Closing an energy window from both sides: 7 electrons in 7 orbitals of the radical anion of cis-hexatriene

C₆H₈⁻, the radical anion of cis-hexatriene (SMILES C=C/C=C\C=C, with its heavy atoms numbered from the left). Bond lengths in Å: C1–C2, C5–C6 1.37; C2–C3, C3–C4, C4–C5 1.40; C4–H11 1.09. We keep 7 electrons in 7 localized ROHF/6-31G* orbitals of the doublet, and freeze the other 38. Filled in the mean field: 1 = σ(C4–H11), 2 = π(C1–C2), 3 = π(C5–C6). Half filled: 4 = p(C1) − p(C3) + p(C4) − p(C6). Empty: 5 = π*(C1–C2–C3), 6 = π*(C4–C5–C6), 7 = σ*(C4–H11).

H = Σ h_pq E_pq + ½ Σ (pq|rs)(E_pq E_rs − δ_qr E_ps), where E_pq = a_p†a_q + b_p†b_q, and a and b annihilate up and down electrons. Our bounds are for this finite model, defined by these rounded integrals, with h_pq = h_qp, (pq|rs) = (qp|rs) = (rs|pq) and all others zero. Repulsion integrals under 10 were replaced by their mean field. All energies are in millihartree.
h11 = −2167, h22 = −1368, h33 = −1526, h44 = −1368, h55 = −1091, h66 = −1319, h77 = −1279, h17 = −120, h23 = 43, h24 = 128, h25 = 17, h26 = 53, h34 = −95, h35 = 34, h36 = 44, h45 = 77, h46 = −63, h56 = −2
(11|11) = 689, (11|22) = 148, (11|33) = 227, (11|44) = 265, (11|55) = 196, (11|66) = 316, (11|77) = 642, (22|22) = 428, (22|33) = 124, (22|44) = 242, (22|55) = 386, (22|66) = 149, (22|77) = 151, (33|33) = 428, (33|44) = 242, (33|55) = 149, (33|66) = 386, (33|77) = 228, (44|44) = 272, (44|55) = 276, (44|66) = 276, (44|77) = 269, (55|55) = 436, (55|66) = 189, (55|77) = 201, (66|66) = 436, (66|77) = 325, (77|77) = 650
(14|14) = 10, (16|16) = 13, (17|17) = 157, (24|24) = 48, (25|25) = 86, (34|34) = 48, (36|36) = 86, (45|45) = 63, (46|46) = 63, (56|56) = 12, (67|67) = 11
(11|23) = −10, (11|24) = −45, (11|26) = −26, (11|34) = 29, (11|35) = −17, (11|36) = −13, (11|45) = −63, (11|46) = 61, (11|56) = −37, (22|17) = 17, (22|24) = 48, (22|34) = 34, (22|45) = 81, (22|46) = 41, (22|56) = 11, (33|17) = 22, (33|24) = −34, (33|34) = −48, (33|45) = −41, (33|46) = −81, (33|56) = 11, (44|17) = 43, (44|24) = −17, (44|34) = 17, (44|45) = −22, (44|46) = 22, (44|56) = −13, (55|17) = 29, (55|25) = −57, (55|34) = 43, (55|45) = 37, (55|46) = 53, (66|17) = 60, (66|24) = −43, (66|36) = −57, (66|45) = −53, (66|46) = −37, (77|23) = −11, (77|24) = −47, (77|26) = −27, (77|34) = 32, (77|35) = −18, (77|36) = −16, (77|45) = −64, (77|46) = 64, (77|56) = −39
(14|16) = 11, (16|67) = 10, (17|24) = −11, (17|34) = 13, (17|45) = −15, (17|46) = 24, (17|56) = −13, (24|25) = 46, (24|26) = 12, (24|45) = 34, (24|56) = 11, (25|26) = 11, (26|45) = 10, (26|46) = −12, (34|35) = −12, (34|36) = −46, (34|46) = 34, (34|56) = −11, (35|36) = 11, (35|45) = 12, (35|46) = −10, (45|56) = 20, (46|56) = −20

We want a narrow window on the energy E of the lowest doublet. Is the lower bound or the trial state more at fault? The variational 2-RDM (two-electron reduced density matrix) lower bound, or bootstrap, is a semidefinite program. Its unknowns are the one- and two-body moments (expectation values), and it minimizes ⟨H⟩ under conditions that the true state meets. The moments that it finds, the minimizer, need not be those of any state. They can be taken real, and averaged over spin rotations and the changes of orbitals' signs that leave H unchanged. For an open shell, averaging over rotations makes the program smaller but the bound weaker. We start with the sum rules ⟨N⟩ = 7, ⟨E_pq N⟩ = 7⟨E_pq⟩ and ⟨S²⟩ = ¾, and with ⟨O†O⟩ ≥ 0 for every O that removes two electrons (the P condition), adds two (Q) or moves one (G). At each step we try further conditions, going on to larger ones, up to a limit, if none gains much. We shortlist them by their results, and from that list keep the cheapest that gains at least two thirds as much as the best. We then try some larger trial states, and take the smallest that would gain more than that condition did. As if full CI were out of reach, we allow at most 666 coefficients.

For orbital 1, say, α1 = a1†a1, β1 = b1†b1, α1′ = 1 − α1, n1 = E11, m1 = 2 − n1, S1 is its spin, and z1, s1 and d1 project on zero, single and double occupation. A configuration lists the number of electrons in each orbital. The upper bound comes from a cheap configuration-interaction (CI) trial state, here CI in the configurations 2221000, 0221002, 2201020, 2021200, 2211010, 2121100, 2202010 and 2022100, at −6601.834. Its main configurations, with their weights rounded down, are 2221000 94.8%, 2201020 1.0%, 2021200 1.0%, 2211010 0.76%, 2121100 0.75%, 0221002 0.70%. We start from the minimizer's likeliest configuration, and add others, now and later, in order of their gains in perturbation theory. Numbers are computed in floating point unless they are called proved. Proved bounds are rounded outwards. Unproved energies and gains can be off by 1 in their last digit, as we round them so that they add up. Working uses the printed numbers, an expectation value given without working uses the unrounded moments, and a 0 may be a small number rounded.

Step 1. P, Q and G give −6616.221, which leaves a gap of 14.387. We show a few of the moments, rounded, in units of 10⁻⁴. We mostly pick ones that differ a lot from the trial state's, or that a test below depends on.
moment | meaning | trial state | minimizer
d7 | σ*(C4–H11) doubly occupied | 71 | 80
m2 | holes in π(C1–C2) | 363 | 592
m3 | holes in π(C5–C6) | 365 | 582
S1·S4 | spin correlation of σ(C4–H11) and orbital 4 | 0 | 38
S4·S7 | spin correlation of orbital 4 and σ*(C4–H11) | 0 | 40
E52² | a pair from π(C1–C2) to π*(C1–C2–C3) | −1955 | −2383
E63² | a pair from π(C5–C6) to π*(C4–C5–C6) | −1961 | −2392
Against the trial state, the minimizer changes the terms of H that move no electrons by +25.04. Among the others, it saves most on moving a pair from π(C5–C6) to π*(C4–C5–C6) (−3.71), then a pair from π(C1–C2) to π*(C1–C2–C3) (−3.68), then an electron from π(C1–C2) to π*(C1–C2–C3) (−3.47).

Erdahl's T1 condition is ⟨O†O + OO†⟩ ≥ 0 for any sum O of products of three annihilators. The three-body terms cancel. T2 is like T1, but for products of a creator followed by two annihilators. The negative eigenvalues of the whole T1 matrix, over spin orbitals, add up to −2216 in those units, with most weight on products of the orbitals 245 (14%), 346 (14%), 235 (7%) and 236 (6%). Those of T2 add up to −8767, led by 5†45 (5%), 6†46 (5%), 5†25 (5%) and 6†36 (4%).

To find the numbered tests, we scan thousands of simple inequalities at the minimizer, and pick a few that it breaks, favouring short ones with a large estimated gain.

(1) X = β1′ + β4 + α7 − α1′ − β7 takes integer values, so X(X − 1) ≥ 0.
⟨½X(X − 1)⟩ = ⟨α1′ + β7 − α1′β1′ − α1′β4 + β1′β4 − α1′α7 + β1′α7 + α1′β7 − β1′β7 + β4α7 − β4β7 − α7β7⟩ = 95 + 89 − 90 − 63 + 37 − 89 + 83 + 83 − 89 + 29 − 56 − 80 = −51, which is impossible. The trial state gives 0.

(2) The spin of orbital 4 can couple to σ*(C4–H11) only while that holds one electron, and S4·S7 is −¾ in a singlet and ¼ in a triplet. So S4·S7 ≤ ¼ s7.
⟨¼ s7 − S4·S7⟩ = ¼(18) − 40 = −35.5, which is impossible. The trial state gives 0.

Braces limit O to some orbitals. Three sets in braces give the orbitals for each of O's three factors. We can ask that a few orbitals have a positive reduced density matrix, with only the electron numbers and spins that the other orbitals can complete. Its higher moments are new unknowns, shared with any other condition on those orbitals.
A condition's cost is its number of Lagrange multipliers: one for an equation or inequality, and r(r + 1)/2 for each spin block with r rows, which makes 3724 for P, Q and G. Its least eigenvalue is that of its matrix at the current minimizer, in the moments' units, with a row for each distinct product of operators. Its gain is the rise in the bound when we add it and solve again. A density matrix has a row for each allowed state. Higher moments are chosen to make the least eigenvalue as large as possible, even where kept conditions share them.
To search for good orbitals for a type of condition, we estimate the gains of many choices, solve with up to three of the most promising, and list the best. Other candidates may just take the orbitals of a numbered test. In all we solve with 11 conditions, and list 6.
condition | cost | least eigenvalue | gain
(1) alone | 1 | – | 0.299
(2) for every choice of orbitals | 42 | – | 0.351
density matrix of {1,4,7} | 105 | −4.9 | 0.368
density matrix of {3,4,6} | 105 | −8.2 | 1.315
T1 on {3,4,5,6} | 220 | −87 | 2.127
T2 on {2,3,4,5}†{2,4}{4,5} | 484 | −83 | 1.003
We keep T1 on {3,4,5,6}, and the gap falls to 12.260.

We can also lower the upper bound. The trial state has 10 coefficients, one for each spin-adapted configuration, and we try some with more.
trial state | coefficients | fall in energy
the same CI with 1220011, 2122000, 2021110 and 2201110 added | 17 | 2.403
CI with a fixed number of electrons in each group of orbitals (2 in {1,7}, 2 in {2,5}, 2 in {3,6}, 1 in {4}) | 76 | −5.352
multireference CISD (up to two electrons moved from 2221000 or 2201020) | 274 | 6.032
CI with at most three singly occupied orbitals | 560 | 7.269
We move to the same CI with 1220011, 2122000, 2021110 and 2201110 added, at −6604.237, and the gap falls to 9.857.

Step 2.
moment | meaning | trial state | minimizer
m1n7 | holes in σ(C4–H11) times electrons in σ*(C4–H11) | 283 | 338
m2n6 | holes in π(C1–C2) times electrons in π*(C4–C5–C6) | 10 | 250
n5n6 | electrons in π*(C1–C2–C3) times electrons in π*(C4–C5–C6) | 10 | 222
S1·S4 | spin correlation of σ(C4–H11) and orbital 4 | 0 | 36
E63 | an electron from π(C5–C6) to π*(C4–C5–C6) | −248 | −241

The negative eigenvalues of T1 add up to −1417, led by 245 (19%), 147 (8%), 346 (8%) and 235 (7%). Those of T2 add up to −5867, led by 5†25 (6%), 5†45 (6%), 2†24 (6%) and 2†25 (4%).

(3) X = β4 + α7 − α1′ takes integer values, so X(X − 1) ≥ 0.
⟨½X(X − 1)⟩ = ⟨α1′ − α1′β4 − α1′α7 + β4α7⟩ = 95 − 64 − 87 + 30 = −26, which is impossible. The trial state gives 0.

(4) W = S1·S7 − S1·S4 vanishes unless σ(C4–H11) has an unpaired electron. If only orbital 7 has one too, W ≥ −¾, and if only 4 has, W ≥ −¼. If both have, W is 0 in the quartet and ±½√3 in the doublets. So, rounding down, W ≥ −⅞ s1.
⟨⅞ s1 + S1·S7 − S1·S4⟩ = ⅞(11) + (−9) − 36 ≈ −35, which is impossible. The trial state gives 0.6.

We solve with 14 conditions, and list 9.
condition | cost | least eigenvalue | gain
(4) alone | 1 | – | 0.120
density matrix of {1,4,7} | 105 | −4.7 | 0.215
(3) for every choice of orbitals | 105 | – | 0.241
density matrix of {3,4,6} | 105 | −1.1 | 0.113
(4) for every choice of orbitals | 210 | – | 0.205
density matrices of {1,4,6}, {1,4,7}, {2,4,5} and {4,6,7} | 420 | −7.1 | 1.125
T1 on {2,4,5}{2,3,4,6}{3,4,5,6} | 796 | −89 | 2.589
T1 on {2,3,4,5,6} | 875 | −89 | 2.706
T2 on {2,4,5}†{2,4,5}{2,5,6} | 1074 | −99 | 1.320
The last addition has cut the gain of the density matrix of {3,4,6} from 1.315 to 0.113. We keep T1 on {2,4,5}{2,3,4,6}{3,4,5,6}, and the gap falls to 7.268.

trial state | coefficients | fall in energy
the same CI with 2212000 and 2202100 added | 19 | 0.739
the same CI with 2212000, 2202100, 2022010, 2121010, 0021202, 0201022, 1220101 and 2210110 added | 28 | 1.977
multireference CISD (up to two electrons moved from 2221000, 2021200 or 2201020) | 374 | 4.291
CISDT (up to three electrons moved from 2221000) | 465 | 3.966
We move to multireference CISD (up to two electrons moved from 2221000, 2021200 or 2201020), at −6608.528, and the gap falls to 2.977.

Step 3. The unit is now 10⁻⁵.
moment | meaning | trial state | minimizer
z1 | σ(C4–H11) empty | 714 | 860
m1m2 | holes in σ(C4–H11) times holes in π(C1–C2) | 47 | 1132
S1·S4 | spin correlation of σ(C4–H11) and orbital 4 | 0 | 250
S1·S6 | spin correlation of σ(C4–H11) and π*(C4–C5–C6) | 1 | −94
E71² | a pair from σ(C4–H11) to σ*(C4–H11) | −16368 | −17493
Against the trial state, the minimizer changes the terms of H that move no electrons by +6.26. Among the others, it saves most on moving a pair from σ(C4–H11) to σ*(C4–H11) (−1.77), then an electron from π(C5–C6) to π*(C4–C5–C6) (−0.78), then an electron from π(C1–C2) to π*(C1–C2–C3) (−0.62).

The negative eigenvalues of T1 add up to −4169, led by 167 (17%), 147 (16%), 157 (12%) and 127 (8%). Those of T2 add up to −22465, led by 7†17 (4%), 1†14 (4%), 4†17 (3%) and 6†46 (3%).

(5) The spin of σ(C4–H11) can't pair fully with π*(C4–C5–C6) and σ*(C4–H11) at once. They have spin j ≤ 1, and its product with a spin ½ is at least −(j + 1)/2. So S1·(S6 + S7) ≥ −s1.
⟨s1 + S1·S6 + S1·S7⟩ = 82 + (−94) + (−86) = −98, which is impossible. The trial state gives 23.1. Mixing in 98/121.1 ≈ 81% of the trial state would repair it, so alone it can close at most that much of the gap.

(6) X = β1′ + α7 − α1′ takes integer values, so X(X − 1) ≥ 0.
⟨½X(X − 1)⟩ = ⟨α1′ − α1′β1′ − α1′α7 + β1′α7⟩ = 901 − 860 − 867 + 810 = −16, which is impossible. The trial state gives 0.1.

We solve with 14 conditions, and list 9.
condition | cost | least eigenvalue | gain
(5) alone | 1 | – | 0.018
density matrix of {1,7} | 15 | −5.1 | 0.071
(6) for every choice of orbitals | 42 | – | 0.040
density matrix of {1,6,7} | 105 | −9.6 | 0.203
T1 on {1,6}{1,4,7}{5,6,7} | 396 | −283 | 0.523
T1 on {1,4,5,6,7} | 875 | −286 | 0.535
T1 on {2,3,4,5,6} | 875 | −64 | 0.117
density matrix of {3,4,5,6} | 943 | −6.0 | 0.676
T2 on {1,2,3,4,6,7}†{1,7}{1,4,7} | 1347 | −412 | 0.234
We keep T1 on {1,6}{1,4,7}{5,6,7}, and the gap falls to 2.454.

trial state | coefficients | fall in energy
the same CI with 0121102, 0211012 and 0202012 added | 379 | 0.475
the same CI with 0121102, 0211012, 0202012, 0022102, 0122002, 0212002, 0201112 and 0021112 added | 386 | 0.666
CI with at most three singly occupied orbitals | 560 | 0.575
We move to the same CI with 0121102, 0211012, 0202012, 0022102, 0122002, 0212002, 0201112 and 0021112 added, at −6609.194, and the gap falls to 1.788.

Step 4. The unit is now 10⁻⁴.
moment | meaning | trial state | minimizer
z1 | σ(C4–H11) empty | 76 | 81
m3n7 | holes in π(C5–C6) times electrons in σ*(C4–H11) | 9 | 97
n5n7 | electrons in π*(C1–C2–C3) times electrons in σ*(C4–H11) | 8 | 93
S1·S7 | spin correlation of σ(C4–H11) and σ*(C4–H11) | −7 | −10
E71E64 | electrons from σ(C4–H11) to σ*(C4–H11) and from orbital 4 to π*(C4–C5–C6) | −291 | −382

The negative eigenvalues of T1 add up to −319, led by 137 (12%), 127 (9%), 447 (7%) and 167 (6%). Those of T2 add up to −2004, led by 7†17 (5%), 3†34 (4%), 4†36 (4%) and 1†17 (3%).

(7) This tests the amplitude for moving an electron from σ(C4–H11) to σ*(C4–H11) with the T2 operators u = b1†a1a7 and v = b6†a1a6, writing (u,v) for ⟨u†v + vu†⟩.
(u,u) = ⟨α1β1′α7 + α1′β1α7′⟩ = ⟨α1′ − α1′β1′ − α1′α7 + β1′α7⟩ = 87 − 81 − 85 + 78 = −1, which is already impossible
(v,v) = ⟨α1α6β6′ + α1′α6′β6⟩ = ⟨α6 − α1′α6 + α1′β6 − α6β6⟩ = 231 − 20 + 20 − 135 = 96
(u,v) = ⟨−a7†b6†b1a6⟩ = 11
For O = 13u − v, (O,O) = 169(−1) + 96 − 26(11) = −359, which is impossible. The trial state gives 83. So alone it can close at most 359/442 ≈ 81% of the gap.

Doublet or quartet limits O to that spin.
We solve with 10 conditions, and list 5.
condition | cost | least eigenvalue | gain
(7) alone | 1 | – | 0.018
density matrix of {3,4,5,6} | 943 | −0.56 | 0.503
doublet T1 on {3,7}{2,3,4}{1,2,4,5,6,7} | 1326 | −23 | 0.046
T2 on {1,2,3,4,7}†{1,7}{4,6,7} | 1865 | −23 | 0.087
density matrices of {2,3,4,6} and {3,4,5,6} | 1886 | −0.56 | 0.661
We keep the density matrix of {3,4,5,6}, and the gap falls to 1.285.

trial state | coefficients | fall in energy
the same CI with 1120111, 0202102 and 0022012 added | 393 | 0.022
the same CI with 1120111, 0202102, 0022012, 0211102, 0121012, 0210112, 0120112 and 0101122 added | 403 | 0.046
multireference CISD (up to two electrons moved from 2221000, 2121100 or 2201020) | 404 | −0.790
The condition gained more, so the trial state stays.

Step 5. The unit is now 10⁻⁵.
moment | meaning | trial state | minimizer
z1 | σ(C4–H11) empty | 756 | 794
m1m3 | holes in σ(C4–H11) times holes in π(C5–C6) | 89 | 831
m3n7 | holes in π(C5–C6) times electrons in σ*(C4–H11) | 89 | 857
S1·S7 | spin correlation of σ(C4–H11) and σ*(C4–H11) | −67 | −108
E71E64 | electrons from σ(C4–H11) to σ*(C4–H11) and from orbital 4 to π*(C4–C5–C6) | −2910 | −3846
Against the trial state, the minimizer changes the terms of H that move no electrons by +2.61. Among the others, it saves most on moving two electrons from σ(C4–H11) and orbital 4 to π*(C4–C5–C6) and σ*(C4–H11) (−0.45), then a pair from σ(C4–H11) to σ*(C4–H11) (−0.33), then an electron from π(C1–C2) to π*(C1–C2–C3) (−0.30).

The negative eigenvalues of T1 add up to −1908, led by 447 (13%), 137 (8%), 127 (7%) and 347 (6%). Those of T2 add up to −12258, led by 7†17 (7%), 4†36 (4%), 3†34 (4%) and 1†17 (4%).

(8) W = 3 S1·S7 − S1·S6 vanishes unless σ(C4–H11) has an unpaired electron. If only orbital 7 has one too, W ≥ −9/4, and if only 6 has, W ≥ −¼. If both have, W is ½ in the quartet and −½ ± ½√13 in the doublets. So, rounding down, W ≥ −(19/8) s1.
⟨(19/8) s1 + 3 S1·S7 − S1·S6⟩ = (19/8)(122) + 3(−108) − 3 ≈ −37, which is impossible. The trial state gives 11.1. So alone it can close at most 37/48.1 ≈ 77% of the gap.

T2′ extends T2 by letting each of its two squares add its own single annihilators, on any of the same orbitals, to O.
We solve with 21 conditions, and list 9. From a long list like this one we also drop some at random, but never the best of all.
condition | cost | least eigenvalue | gain
(8) alone | 1 | – | 0.008
(8) for every choice of orbitals | 210 | – | 0.012
quartet T2 on {1,2,4,6,7}†{1,3}{2,3,7} | 325 | −48 | 0.038
doublet T1 on {1}{4,5,6,7}{2,3,4,5,6,7} | 528 | −112 | 0.049
density matrices of {1,4,5,7} and {1,4,6,7} | 1886 | −2.5 | 0.177
density matrices of {2,3,4,6} and {3,4,5,6} | 1886 | −1.9 | 0.158
T2′ on {1,4,6,7} | 2928 | −94 | 0.085
all of T1 | 6958 | −331 | 0.172
T2′ on {1,2,4,5,6,7}†{1,3,7}{1,3,4,6,7} | 11355 | −454 | 0.238
We keep the density matrices of {1,4,5,7} and {1,4,6,7}, and the gap falls to 1.108.

trial state | coefficients | fall in energy
the same CI with 1120111, 0202102 and 0022012 added | 393 | 0.022
the same CI with 1120111, 0202102, 0022012, 0211102, 0121012, 0210112, 0120112 and 0101122 added | 403 | 0.046
The condition gained more, so the trial state stays.

We stop here, as the conditions' gains have become small next to their total so far.

These five additions cost 4241. Leaving out each addition in turn would lose 0.000, 1.652, 0.022, 0.494 and 0.177. So T1 on {3,4,5,6} could now be dropped. For comparison, with the last trial state, P, Q and G would leave 1.468 with all of T1 at a cost of 6958, or 0.318 with all of T2′ at a cost of 74781.

For the member of the multiplet with Sz = S, which S₊ annihilates, instead of the average over rotations, P, Q and G alone would cost 10675 and leave an energy gap of 2.268.

For the conditions that we kept, the Lagrange multipliers write H as a constant plus terms with nonnegative expectation values (a sum-of-squares certificate, too long to print). Rounding them and the trial state, checking in exact arithmetic and rounding the result outwards proves −6610.303 ≤ E ≤ −6609.194.
Evaluating the certificate in the trial state shows where the remaining gap is, rounded so as to add up: 0.031 in P, 0.056 in Q, 0.434 in G, 0.299 in T1 on {2,4,5}{2,3,4,6}{3,4,5,6}, 0.012 in T1 on {1,6}{1,4,7}{5,6,7}, 0.206 in the density matrix of {3,4,5,6} and 0.070 in the density matrices of {1,4,5,7} and {1,4,6,7}. The other condition has under 0.001. Full CI, which is affordable here, gives −6609.283, so 0.089 of the gap is the trial state's own error.